28 spin-polarized electrons on Haldane's sphere at 2l = 34 with gate-screened repulsion in the n = 1 level

N = 28 spin-polarized electrons share the 35 orbitals of one Landau level on a sphere, a finite shell with l = 17. That is one flux quantum below the value 2l = (5/4) N of the conjugate Laughlin ν = 4/5 state. With n_m the number of pairs of angular momentum 2l − m (m odd), and Haldane's pseudopotentials V_m as coefficients,
H = 0.3536 n₁ + 0.2551 n₃ + 0.1691 n₅ + 0.131 n₇ + 0.1085 n₉ + 0.0935 n₁₁ + 0.0829 n₁₃ + 0.075 n₁₅ + 0.069 n₁₇ + 0.0643 n₁₉ + 0.0607 n₂₁ + 0.0578 n₂₃ + 0.0556 n₂₅ + 0.0539 n₂₇ + 0.0526 n₂₉ + 0.0518 n₃₁ + 0.0514 n₃₃.
These are the rounded values for 1/r − 1/√(r² + 100) (in units of e²/εℓ) in the n = 1 Landau level, with r the chord in magnetic lengths ℓ and radius √16. There is no neutralizing background. Bound the ground-state energy E.

Bounds are rounded outwards (lower ones down, upper ones up), and the certificate's constant down. Gaps come from the printed numbers.

The 17 numbers n_m ≥ 0 sum to 378. Spread evenly over the pair states they give 53.173, the mean energy of all 6,724,520 states. The occupations 01111111111111100000111111111111110 of the L_z orbitals give E ≤ 52.568. An unrestricted determinant (0.3 s) gives E ≤ 52.415. The best vector in 108,108 occupation states (97 s) gives E ≤ 52.338. Gaps to the best upper bound are given as shares of the 0.835 gained below that mean.

Minimizing ⟨H⟩ over mean n_m, under conditions that every state obeys, bounds E from below. The rank-k density multipole has the square G_k = 28 + 2 Σ R_k(m) n_m ≥ 0, where the 6j symbol in R_k(m) = 35(−1)^m{17 17 34−m; 17 17 k} makes it a polynomial in x = (34 − m)(35 − m)/612 − 1: R₁ = x, R₂ = (612 x² + x − 204)/407. The seven holes form h_m = n_m − (3/5) w_m ≥ 0 pairs in a channel of w_m states, so n₁ ≥ 201/5, n₃ ≥ 189/5, n₅ ≥ 177/5 and so on.
With G₁ alone, the minimum 37.503 has n₉ = 144 and n₁₁ = 234, where R₁ ≈ 0.062, −0.098 and G₁ = 0. Dually, with rounded multipliers, every V_m ≥ 0.1026 + 0.0937 R₁, and Σ R_k n_m ≥ −14, so E ≥ 378·0.1026 − 14·0.0937 ≥ 37.471.
With G₁ and G₂ alone, the minimum 44.583 has n₅ ≈ 65.87, n₇ ≈ 218.62 and n₃₃ ≈ 93.51, where R₂ ≈ −0.233, −0.417, 0.990 and G₁ = G₂ = 0. Dually, again with rounded multipliers, every V_m ≥ 0.1255 + 0.1396 R₁ + 0.0656 R₂, so E ≥ 378·0.1255 − 14·0.2052 ≥ 44.566.
With G₁, …, G₃ alone, the minimum 50.041 has n₁ ≈ 25.64, n₅ ≈ 175.46, n₁₉ ≈ 157.85 and n₂₁ ≈ 19.05, where R₃ ≈ 0.209, −0.449, 0.353, 0.190 and G₁ = G₂ = G₃ = 0.
With G₁, …, G₄ alone, the minimum 51.233 has n₁ ≈ 40.77, n₅ ≈ 134.48, n₁₅ ≈ 118.97, n₁₇ ≈ 48.20 and n₃₃ ≈ 35.59, where R₄ ≈ −0.100, −0.167, −0.068, −0.287, 0.967 and G₁ = G₂ = G₃ = G₄ = 0.
Each row gives the bound, and the multipole that its minimum violates most, both from unrounded n_m.
conditions | E ≥ | gap | worst multipole | time
G_k, k ≤ 1 | 37.503 | 1777% | G₂ = −343 | <1 ms
G_k, k ≤ 2 | 44.583 | 929% | G₃ = −357 | <1 ms
G_k, k ≤ 3 | 50.041 | 275% | G₄ = −182 | 1 ms
G_k, k ≤ 4 | 51.233 | 132% | G₁₅ = −95 | 2 ms
G_k, k ≤ 5 | 51.369 | 116% | G₈ = −118 | 2 ms
G_k, k ≤ 6 | 51.369 | 116% | G₈ = −118 | 2 ms
G_k, k ≤ 8 | 51.388 | 114% | G₉ = −154 | 3 ms
G_k, k ≤ 10 | 51.915 | 51% | G₁₁ = −68 | 5 ms
G_k, k ≤ 12 | 51.990 | 42% | G₂₂ = −42 | 8 ms
G_k, k ≤ 16 | 52.010 | 39% | G₁₇ = −39 | 10 ms
G_k, k ≤ 20 | 52.015 | 39% | G₂₂ = −33 | 20 ms
G_k, k ≤ 28 | 52.021 | 38% | G₃₂ = −8.3 | 50 ms
G_k, k ≤ 34 | 52.026 | 37% | all ≥ 0 | 40 ms
all G_k, holes | 52.281 | 6.8% | all ≥ 0 | 0.1 s
Onsager's choice, subtracting the potential's own multipole expansion, gives 51.026 (gap 157%).

A rounded certificate for the full linear program subtracts
0.06092 G₁ + 0.02807 G₂ + 0.00694 G₃ + 0.0003 G₆ + 0.00004 G₂₂ + 0.08854 h₁ + 0.04923 h₃ + 0.00656 h₅ + 0.0007 h₁₁ + 0.00099 h₁₃ + 0.00081 h₁₅ + 0.00042 h₁₇ + 0.00012 h₁₉ + 0.00004 h₂₅ + 0.00012 h₂₇ + 0.00003 h₃₁
from H, leaving the constant 3.033816 and pair energies ≥ 0.130278. So E ≥ 378·0.130278 + 3.033816 ≥ 52.278. The best trial state's excess of 0.060 over that sits, by unrounded values, in h₅ (29%), G₃ (28%), G₂ (24%) and G₆ (3%), with the other 16% in smaller terms. The unrounded certificate, which isn't printed, proves the stronger 52.281.

For cubic O, O†O + OO† has no three-body part, so it constrains the n_m too. Its positivity for O = a†a†a† (T1: 47 blocks up to 6×6, 70 ms) leaves the bound as it is. Adding O = a†a†a (T2: 51 blocks up to 17×17, 0.3 s) gives 52.310 (gap 3.4%). In all, 52.310 ≤ E ≤ 52.338, with the lower bound from the run with T2, whose own certificate isn't printed.

The mean n_m for m ≤ 19 at each optimum, and the structure factor from all the unrounded n_m (uncertified):
m | x | spread evenly | linear program | + T1, T2 | best trial
1 | 0.83 | 42.56 | 40.20 | 40.20 | 40.20
3 | 0.62 | 40.02 | 37.80 | 37.80 | 37.83
5 | 0.42 | 37.48 | 35.40 | 36.38 | 37.97
7 | 0.24 | 34.94 | 38.57 | 39.84 | 37.33
9 | 0.06 | 32.40 | 39.35 | 33.76 | 33.84
11 | −0.10 | 29.86 | 28.20 | 30.07 | 30.27
13 | −0.25 | 27.32 | 25.80 | 26.70 | 27.15
15 | −0.38 | 24.78 | 23.40 | 24.06 | 24.40
17 | −0.50 | 22.24 | 21.00 | 21.79 | 21.88
19 | −0.61 | 19.69 | 18.60 | 19.37 | 19.51
G_k/28 for k = 1, …, 12, linear program: 0, 0, 0, 0.48, 0.58, 0, 0.04, 0.39, 0.31, 0.38, 0.06, 0.18.
+ T1, T2: 0.00, 0.01, 0.05, 0.42, 0.46, 0.16, 0.14, 0.20, 0.33, 0.33, 0.25, 0.19.
Best trial: 0.0007, 0.02, 0.08, 0.39, 0.38, 0.22, 0.19, 0.22, 0.26, 0.27, 0.26, 0.25.

Adding ⟨H⟩ ≤ 52.338 and extremizing each quantity proves that every ground state has 40.20 ≤ ⟨n₁⟩ ≤ 40.57, 37.80 ≤ ⟨n₃⟩ ≤ 38.50, 5.66 ≤ ⟨G₄⟩ ≤ 17.43 and G₁ ≤ 0.424. As L(L + 1) = 306 G₁, its angular momentum is L ≤ 10, out of a possible 98.